Three proposed lower bounds for three attracting masses, 1, 7 and 7

In the 3D continuum (ħ = 1), three particles with masses 1, 7 and 7 have
H = p₁²/2 + p₂²/14 + p₃²/14 − 1/r₁₂ − 5/r₁₃ − 2/r₂₃.
E is the bottom of the spectrum at zero total momentum, with no exchange symmetry imposed.
Test these claims.
(a) Pair 13 has at least −175/16, and particle 2, with reduced mass 56/15, is bound best when the pair is one point, so E ≥ −175/16 − (56/15)·3²/2.
(b) The local energy of exp(−7r₁₂/16 − 35r₁₃/16 − 7r₂₃/2) is at least its value for a large triangle, where the 1/r terms vanish and no cosine exceeds 1: E ≥ (−7/16 − 175/16 − 7 − 245/64 − 7/8 − 35/8)/4.
(c) E is concave in the inverse masses and couplings, so they may be replaced by their means, 3/7 and 8/3. Hall and Post's bound then gives E ≥ −(9/8)·(8/3)²/(3/7).

Final and intermediate bounds are rounded outwards (lower ones down, upper ones up) unless marked otherwise, with their coefficients rounded in the safe direction. Gaps come from the printed bounds.

1. A trial state. Any state's mean energy bounds E from above. Put r₁₂ = x + y, r₁₃ = x + z, r₂₃ = y + z, with volume r₁₂r₁₃r₂₃ dx dy dz. For the weight exp(−αx − βy − γz), let Π = αβγ. In units of 1/Π³, the overlap (the integral of 1) is 2(α + β + γ)(αβ + αγ + βγ) − 4Π, and the integral of 1/r₁₂ is 2α²β² + (α + β + γ)Π. By parts, ψ = e^(−F) has ⟨p²⟩ = ⟨∇²F⟩/2. Take ψ = exp(−r₁₂/2 − 3r₁₃/2 − 5r₂₃/2).
ψ² has (α, β, γ) = (4, 6, 8), Π = 192 and overlap 2·18·104 − 4·192 = 2976. 1/r₁₂ gives 2·24² + 3456 = 4608, 1/r₁₃ gives 2·32² + 3456 = 5504 and 1/r₂₃ gives 2·48² + 3456 = 8064.
Then p₁² gives (1/2)·4608 + (3/2)·5504 = 10560, p₂² gives (1/2)·4608 + (5/2)·8064 = 22464 and p₃² gives (3/2)·5504 + (5/2)·8064 = 28416. The kinetic energy is (1/2)·10560 + (1/14)·22464 + (1/14)·28416 = 62400/7 and the net attraction is 4608 + 5·5504 + 2·8064 = 48256.
Multiplying the exponents by λ gives ⟨H⟩ ≤ 2.9954λ² − 16.215λ. At λ ≈ 2.707, E ≤ −16.215²/(4·2.9954) ≤ −21.94.

2. A bound that holds. Each of these momenta is conjugate to its pair's separation, and is squared using p₁ + p₂ + p₃ = 0:
k₁₂ = 3p₁/4 − p₂/4, k₁₂² = 3p₁²/4 + p₂²/4 − 3p₃²/16
k₁₃ = 0.9p₁ − p₃/10, k₁₃² = 0.9p₁² − 0.09p₂² + p₃²/10
k₂₃ = 2p₂/3 − p₃/3, k₂₃² = −2p₁²/9 + 2p₂²/3 + p₃²/3
The kinetic energy is at least 0.114k₁₂² + 0.492k₁₃² + 0.13k₂₃², term by term:
p₁²: (3/4)·0.114 + 0.9·0.492 − (2/9)·0.13 ≤ 1/2
p₂²: (1/4)·0.114 − 0.09·0.492 + (2/3)·0.13 ≤ 1/14
p₃²: −(3/16)·0.114 + 0.1·0.492 + (1/3)·0.13 ≤ 1/14
As ak² − g/r ≥ −g²/(4a), E ≥ −(1/0.114 + 25/0.492 + 4/0.13)/4 ≥ −22.59.

3. The claims.
(a) comes to −27.74 (rounded down), and is sound. In Jacobi coordinates the kinetic energy has no cross term, and at fixed r₁₃ the outer part can be shared as 1 : 2 between two atoms.
(b) comes to −6.87 (rounded down), and is false: the trial state lies at least 15.07 below it. Those exponents are half the cusp values, so −1/(2r₁₂) − 5/(2r₁₃) − 1/r₂₃ is left over and the local energy has no lower bound.
(c) comes to −18.67 (rounded down), and is false: the trial state lies at least 3.27 below it. Concavity runs the other way: the symmetric system is the mean of the six relabellings of this one, so its energy is at least E.

Result: −22.59 ≤ E ≤ −21.94. Relative to the trial state's total binding, 21.94, the gaps are 3.0% (shared kinetic energy) and 26.4% (claim (a)).